Inner projections for two particles in a three-dimensional trap, with inverse-quartic repulsion

Two particles in ℝ³ have H = ½(p₁² + p₂² + r₁² + r₂²) + V in oscillator units, with V = 50/r⁴ at distance r. E is the second level with relative angular momentum 4 (as for bosons) and an unexcited centre of mass.

Bounds are rounded outwards (lower ones down, upper ones up). Gaps come from the printed numbers.

Write the state as f(r) times the free r⁴ exp(−r²/4). On f, H = 7 + K + V, and means ⟨…⟩ have the weight r¹⁰ exp(−r²/2). Here Krᵏ = k rᵏ − k(k + 9) rᵏ⁻², so Kr = −10/r + r and Kr² = −22 + 2r². Its levels are 0, 2, 4, 6, … ⟨Krᵏ⟩ = 0 and ⟨r⟩ = μ = (256/63)√(2/π) ≈ 3.242198 give ⟨r⁻¹⟩ = (1/10)μ, ⟨r²⟩ = 11, ⟨r³⟩ = 12μ, ⟨r⁴⟩ = 143, ⟨r⁵⟩ = 168μ, ⟨r⁶⟩ = 2145, ⟨r⁷⟩ = 2688μ and ⟨r⁸⟩ = 36465.

Schwarz's inequality gives V ≥ |g⟩⟨g|/⟨g²/V⟩ for any g. Choosing g = (K − ε)f makes this weaker repulsion solvable: it lifts as many of K's levels above ε as the quadratic form G = ⟨fg⟩ + ⟨g²/V⟩ has negative directions. Try f = 1 − (1/11)r², with Kf = 2 − (2/11)r² and 1/V = r⁴/50:
⟨f²⟩ = ⟨1 − (2/11)r² + (1/121)r⁴⟩ = 1 − 2 + 13/11 = 2/11
⟨r⁴f²⟩ = ⟨r⁴ − (2/11)r⁶ + (1/121)r⁸⟩ = 143 − 390 + 3315/11 = 598/11.
So G = (299/275)(ε − 2)² − (2/11)(ε − 2), negative from 2.000 to 2.167. Hence E − 7 ≥ 2.167.

At ε = 2.688, one of two levels must be lifted:
f = 1 − 1.07r + 0.2192r²
g = 10.7/r − 7.5104 + 1.80616r − 0.1508096r²
⟨fg⟩ ≈ −0.0473211
⟨g²/V⟩ ≈ 0.0472989.
G ≈ −0.0000222 < 0, so E − 7 ≥ 2.688. Bazley's projection on 2, 3, 4, 8 and 16 of K's eigenfunctions gives 2.283, 2.535, 2.648, 2.7148 and 2.716580.

Building f from the first n of 1, r, r², …, with Rayleigh–Ritz in the same, encloses E − 7. Gaps are relative to V's shift of this level, about 0.717.
n | lower | upper | gap | time
3 | 2.688 | 2.724 | 5.0% | 9 ms
4 | 2.7158 | 2.7176 | 0.25% | 10 ms
6 | 2.71620 | 2.71675 | 0.077% | 20 ms
8 | 2.716557 | 2.716614 | 0.0079% | 30 ms
12 | 2.7166087 | 2.7166103 | 0.00022% | 60 ms
16 | 2.716609639 | 2.716609716 | 1.1×10⁻⁵% | 0.098 s
So 9.716609639 ≤ E ≤ 9.716609716.